The equation of state of the t–J–V model on the stub chain

Spin-½ electrons move on an infinite one-dimensional lattice with sites A, B and C in each cell, and the operators c are projected so that no site is doubly occupied. Each cell's bonds, with the far end's cell offset in brackets, are of two types:
  α (backbone): A–B, B–A(1)
  β (stubs): A–C
Coordination numbers are 3 for A, 2 for B, and 1 for C.

  H = Σ_bonds [−t T_ij + V n_i n_j + J(S_i·S_j − (1/4) n_i n_j)],

with T_ij = Σ_σ (c†_iσ c_jσ + h.c.), n_i = n_i↑ + n_i↓ and S_i the spin at i. Here t = 1, V = 1 and J = 0.4. Let e(n) be the ground-state energy per site at n electrons per site. What do bounds on it prove about the chemical potential, the charge gap at n = 1/3 and phase separation?

Bounds are rounded outwards (lower ones down, upper ones up), the lines' intercepts down and trial values Φ up. Percentages come from the printed numbers.

Lower bounds come from Anderson's argument. In a symmetry-averaged state equivalent terms have equal means, so one cell of H − μ Σ n_i has the same mean as any cluster operator h with the same total coefficient for each type of term. That mean is at least the lowest level of h over all particle numbers. The coefficients are optimized on the sites A0 B0 A1 B1 C1, and then on B0 A1 B1 C1 A2 B2 C2 A3 B3 C3, there with T_ij and S_i·S_j allowed on further pairs, in 7 s a point. Sites are named by position, so B1 is site B of cell 1. Upper bounds are from matrix-product states of bond dimension up to 56. The gap between the two is given relative to the energy that the upper bound gains over uncorrelated sites, filled at random.

At n = 1/3, with sites numbered from 1 as listed, the coefficients on five sites, at μ = −0.55, round to
  h = −0.52 T_12 − 1.14 T_23 − 0.34 T_34 − T_35 + 0.43 S_1·S_2 + 0.45 S_2·S_3 − 0.08 S_3·S_4 + 0.4 S_3·S_5 + 0.38 n_1 n_2 + 0.36 n_2 n_3 + 1.06 n_3 n_4 + 0.9 n_3 n_5 + 0.23 n_1 + 0.32 n_3 + 0.85 n_2 − 0.3 n_4 + 0.55 n_5.
With 0, 1, 2, … electrons the lowest levels are about 0.00, −1.137, −1.138, −0.82, 0.33, 3.67. The proved minimum gives e ≥ [−1.1384 − 0.55]/3 = −0.5628.

The table's other lower bounds, including all those on 10 sites, come from separate certificates that are not shown. Unless stated otherwise, what follows uses the better lower bound in each row. Each certificate holds at every density, as a line of slope μ below e(n).
n | lower bound, 5 sites | lower bound, 10 sites | upper bound | uncorrelated sites | gap | the better bound's line
1/9 | −0.2485 | −0.2450 | −0.2388 | 0.0111 | 2.5% | −0.0288 − 1.946n
1/6 | −0.3727 | −0.3483 | −0.3403 | 0.0250 | 2.2% | −0.0545 − 1.763n
1/3 | −0.5628 | −0.5344 | −0.5298 | 0.1000 | 0.73% | −0.4264 − 0.324n
1/2 | −0.5353 | −0.4996 | −0.4919 | 0.2250 | 1.1% | −0.6901 + 0.381n
2/3 | −0.4014 | −0.3753 | −0.3722 | 0.4000 | 0.40% | −1.4693 + 1.641n
7/9 | −0.1112 | −0.0870 | −0.0764 | 0.5444 | 1.7% | −2.4608 + 3.052n
5/6 | 0.0708 | 0.0963 | 0.1037 | 0.6250 | 1.4% | −2.8187 + 3.498n
Exactly, e(0) = 0.

Since e is convex, its slopes on either side of n lie between those of any chords to a lower and a higher density. The best chords give:
  n = 1/9: μ ≥ (−0.2450 − 0)/(1/9) ≥ −2.21 and μ ≤ (−0.3403 + 0.2450)/(1/18) ≤ −1.71
  n = 1/6: μ ≥ (−0.3483 + 0.2388)/(1/18) ≥ −1.98 and μ ≤ (−0.5298 + 0.3483)/(1/6) ≤ −1.08
  n = 1/3: μ ≥ (−0.5344 + 0.3403)/(1/6) ≥ −1.17 and μ ≤ (−0.4919 + 0.5344)/(1/6) ≤ 0.26
  n = 1/2: μ ≥ (−0.4996 + 0.5298)/(1/6) ≥ 0.18 and μ ≤ (−0.3722 + 0.4996)/(1/6) ≤ 0.77
  n = 2/3: μ ≥ (−0.3753 + 0.4919)/(1/6) ≥ 0.69 and μ ≤ (−0.0764 + 0.3753)/(1/9) ≤ 2.70
  n = 7/9: μ ≥ (−0.0870 + 0.3722)/(1/9) ≥ 2.56 and μ ≤ (0.1037 + 0.0870)/(1/18) ≤ 3.44
  n = 5/6: μ ≥ (0.0963 + 0.0764)/(1/18) ≥ 3.10
The charge gap at n = 1/3, the jump of the slope, is at most 0.26 + 1.17 = 1.43. Chords cannot show that it is positive.

If two densities coexist, e is linear between them. That rules out these pairs, and any that enclose them:
  0 and 1/6: mixed with weights 1/3 and 2/3, they have energy at least −0.2322, but e(1/9) ≤ −0.2388;
  1/9 and 1/3: mixed with weights 3/4 and 1/4, they have energy at least −0.3174, but e(1/6) ≤ −0.3403;
  1/6 and 1/2: mixed with weights 1/2 and 1/2, they have energy at least −0.4240, but e(1/3) ≤ −0.5298;
  1/3 and 2/3: mixed with weights 1/2 and 1/2, they have energy at least −0.4549, but e(1/2) ≤ −0.4919;
  1/2 and 7/9: mixed with weights 2/5 and 3/5, they have energy at least −0.2521, but e(2/3) ≤ −0.3722;
  2/3 and 5/6: mixed with weights 1/3 and 2/3, they have energy at least −0.0609, but e(7/9) ≤ −0.0764.

At a given μ the density minimizes e − μn. A line a + sn and a trial value Φ of e − μn then require a + (s − μ)n ≤ Φ.
  At μ = −1 the state with n = 1/3 reaches −0.1964, so n ≥ (−0.1964 + 0.0545)/(−1.763 + 1) ≥ 0.18 and n ≤ (−0.1964 + 0.4264)/(−0.324 + 1) ≤ 0.35.
  At μ = 0 the state with n = 1/3 reaches −0.5298, so n ≥ (−0.5298 + 0.4264)/(−0.324) ≥ 0.31 and n ≤ (−0.5298 + 0.6901)/0.381 ≤ 0.43.
  At μ = 1.5 the state with n = 2/3 reaches −1.3722, so n ≥ (−1.3722 + 0.6901)/(0.381 − 1.5) ≥ 0.60 and n ≤ (−1.3722 + 1.4693)/(1.641 − 1.5) ≤ 0.69.
  At μ = 2.5 the state with n = 2/3 reaches −2.0388, so n ≥ (−2.0388 + 1.4693)/(1.641 − 2.5) ≥ 0.66 and n ≤ (−2.0388 + 2.4608)/(3.052 − 2.5) ≤ 0.77.